Ground state of 6 logarithmic charges on the real line beside 1 fixed charge

6 classical unit charges move on the real line, with the pair energy −ln|x − x′|. Each also has the energy U(x) = x²/2 − x − ln|x|, from a displaced harmonic trap and a charge 1 fixed at 0. Find the lowest energy E₀, and how many charges lie on each side of 0.

Bounds, including the cost of any other n, are rounded outwards (lower ones down, upper ones up). Gaps come from the printed bounds.

With the order fixed, and the number n of charges left of 0, every term is convex, so the energy lies above its tangent plane and a stationary point is that sector's minimum. Following Stieltjes, let y = Π(x − x_i). The force on x_i from the other mobile charges is y″/(2y′), and must equal U′ = x − 1 − 1/x. So xy″ + (−2x² + 2x + 2)y′ vanishes at all 6 zeros of y, and is a multiple of y. The leading power fixes the factor as −12x + λ, with λ still free.

Moving −12xy to the left leaves a tridiagonal eigenvalue problem for λ:
1 ↦ 12x
x ↦ 10x² + 2x + 2
x² ↦ 8x³ + 4x² + 6x
x³ ↦ 6x⁴ + 6x³ + 12x²
x⁴ ↦ 4x⁵ + 8x⁴ + 20x³
x⁵ ↦ 2x⁶ + 10x⁵ + 30x⁴
x⁶ ↦ 12x⁶ + 42x⁵
The leading minors of λ minus this matrix, by the three-term recursion, are
λ
λ² − 2λ − 24
λ³ − 6λ² − 76λ + 96
λ⁴ − 12λ³ − 136λ² + 744λ + 1728
λ⁵ − 20λ⁴ − 160λ³ + 2552λ² + 4896λ − 25344
λ⁶ − 30λ⁵ − 80λ⁴ + 5592λ³ − 4304λ² − 163584λ + 46080
λ⁷ − 42λ⁶ + 196λ⁵ + 8232λ⁴ − 57968λ³ − 326304λ² + 1597824λ + 1575936

The last has 7 real roots. Each gives a y with a different n, as isolating its zeros in interval arithmetic shows, so every sector is covered. Σx and E use the unrounded zeros.
λ | Σx | zeros | n | E, at least
−11.875 | 11.937 | 0.321, 0.877, 1.529, 2.241, 3.024, 3.944 | 0 | −3.3649
−6.076 | 9.038 | −1.367, 0.54, 1.249, 2.008, 2.829, 3.779 | 1 | −6.3773
−0.861 | 6.43 | −1.718, −0.767, 0.917, 1.757, 2.627, 3.614 | 2 | −6.992760
4.66 | 3.67 | −1.99, −1.114, −0.425, 1.409, 2.373, 3.416 | 3 | −5.4069
11.092 | 0.454 | −2.244, −1.412, −0.756, −0.257, 1.983, 3.14 | 4 | −1.4014
18.443 | −3.221 | −2.485, −1.684, −1.049, −0.539, −0.173, 2.71 | 5 | 5.3879
26.617 | −7.308 | −2.715, −1.937, −1.318, −0.808, −0.404, −0.126 | 6 | 15.3853
Each sector attains its E, so −6.992760 ≤ E₀ ≤ −6.992759, with n = 2. Any other n costs at least 0.61 more. For n = 2, y ≈ x⁶ − 6.430x⁵ + 6.960x⁴ + 21.87x³ − 36.16x² − 8.672x + 20.15.

Cluster bounds, for comparison. Averaging over all subsets of m charges, E is 30/(m(m − 1)) times the mean energy of a subset in the weaker field tU, with t = (m − 1)/5. The same equation gives a subset's minimum. The last column is the gap per pair, relative to the unit coupling.
m | t | best positions | minimum | factor | lower bound | gap
2 | 1/5 | −1.163, 2.676 | −1.02352 | 15 | −15.353 | 56%
3 | 2/5 | −1.284, 1.348, 3.21 | −2.33372 | 5 | −11.669 | 31%
4 | 3/5 | −1.333, 0.883, 2.108, 3.485 | −3.71944 | 5/2 | −9.299 | 15%
5 | 4/5 | −1.355, 0.663, 1.567, 2.542, 3.658 | −5.08341 | 3/2 | −7.626 | 4.2%